An electron and a repulsive charge in a spherical cavity with a Neumann wall: local-energy bounds

In effective atomic units, H = −½∇² + 1/r acts in the 3D continuum region r < 4, with ∂ψ/∂r = 0 at r = 4. Bound E, the lowest level with ℓ = 0, from both sides. Levels are counted within that sector.

Bounds, including intermediate ones, are rounded outwards (lower ones down, upper ones up). Gaps and shortfalls come from the printed numbers.

Since 1/r ≥ 0.25, and the lowest level without it is at least 0, E ≥ 0.2500.

Put r = 4x and write the radial function as f(x). On 0 < x < 1,
  Hf = [−x f″ − 2f′ + 8f]/(32x).
The boundary condition is f′(1) = 0. If f > 0 inside, E lies between the extremes of the local energy e = Hf/f (Barta). For e to stay finite, f needs f′(0) = 4f(0) (the cusp).

For f = a₀ + a₁x + a₂x² that means 4a₀ − a₁ = 0 and a₁ + 2a₂ = 0, so f = 1 + 4x − 2x². Then e = (11 − 4x)/(8 + 32x − 16x²), which is least at x = 1 and greatest at x = 0, so 7/24 ≤ E ≤ 1.375.

Degree 3 allows:
  f = 1 + 4x + 4x² − 4x³,
  f′ = 4 + 8x − 12x²,
  f″ = 8 − 24x,
  32x·Hf = 8x + 80x² − 32x³,
  e = (1 + 10x − 4x²)/(4 + 16x + 16x² − 16x³).
Expand both polynomials in x^j(1 − x)^(3 − j):
j | numerator | denominator | ratio
0 | 1 | 4 | 0.250
1 | 13 | 28 | 0.464
2 | 19 | 60 | 0.317
3 | 7 | 20 | 0.350
The denominators are positive, so f has no other zero and e is a weighted mean of the ratios. Rows 0 and 1, rounded outwards, prove 0.250 ≤ E ≤ 0.465. Subdivision sharpens that to 0.250 ≤ E ≤ 0.372, with e least at x = 0.

Degree 6 does better:
  f = 6 + 24x + 21x² − 8x³ − 15x⁴ + 3x⁶,
  f′ = 24 + 42x − 24x² − 60x³ + 18x⁵,
  f″ = 42 − 48x − 180x² + 90x⁴,
  32x·Hf = 66x + 264x² + 236x³ − 120x⁴ − 126x⁵ + 24x⁶,
  e = (33 + 132x + 118x² − 60x³ − 63x⁴ + 12x⁵)/(96 + 384x + 336x² − 128x³ − 240x⁴ + 48x⁶).
Expand both polynomials in x^j(1 − x)^(6 − j):
j | numerator | denominator | ratio
0 | 33 | 96 | 0.34375
1 | 330 | 960 | 0.34375
2 | 1273 | 3696 | 0.34443
3 | 2392 | 6976 | 0.34289
4 | 2280 | 6672 | 0.34173
5 | 1036 | 2976 | 0.34812
6 | 172 | 496 | 0.34677
Rows 4 and 5, rounded outwards, prove 0.34172 ≤ E ≤ 0.34812. Subdivision sharpens that to 0.34350 ≤ E ≤ 0.34695, with e least near x = 0.41.

The next level in the sector is Δ ≈ 0.925 higher. Polynomials fitted to flatten e about a numerical solution's energy, checked exactly, give:
degree | lower | upper | gap/Δ | seconds
4 | 0.334 | 0.366 | 0.035 | 0.006
6 | 0.34555 | 0.34613 | 6.3e-4 | 0.01
8 | 0.3458659 | 0.3458720 | 6.6e-6 | 0.01
10 | 0.345868849 | 0.345868886 | 4.0e-8 | 0.02

At E ≈ 0.3459 the eigenfunction's series begins 1 + 4x + 3.49x² − 1.36x³ − 2.48x⁴ − 0.157x⁵, and f/6 begins 1 + 4x + 3.5x² − 1.33x³ − 2.5x⁴. The printed f of degree 6 has ⟨r⟩ ≈ 3.220, against 3.219 for the eigenfunction (both uncertified). Its bounds are 0.0037 Δ apart, while its mean energy is only 1.3e-6 Δ above E (from unrounded values). The comparison bound falls short of the best upper bound by 0.10 Δ (potential's minimum).

The sector's lowest level of H + g/r is concave in g, with slope ⟨1/r⟩. Local-energy bounds put it above 0.37860 at g = 0.1, above 0.31291 at g = −0.1 and below 0.34587 at g = 0. The two chords give 0.3273 ≤ ⟨1/r⟩ ≤ 0.3296.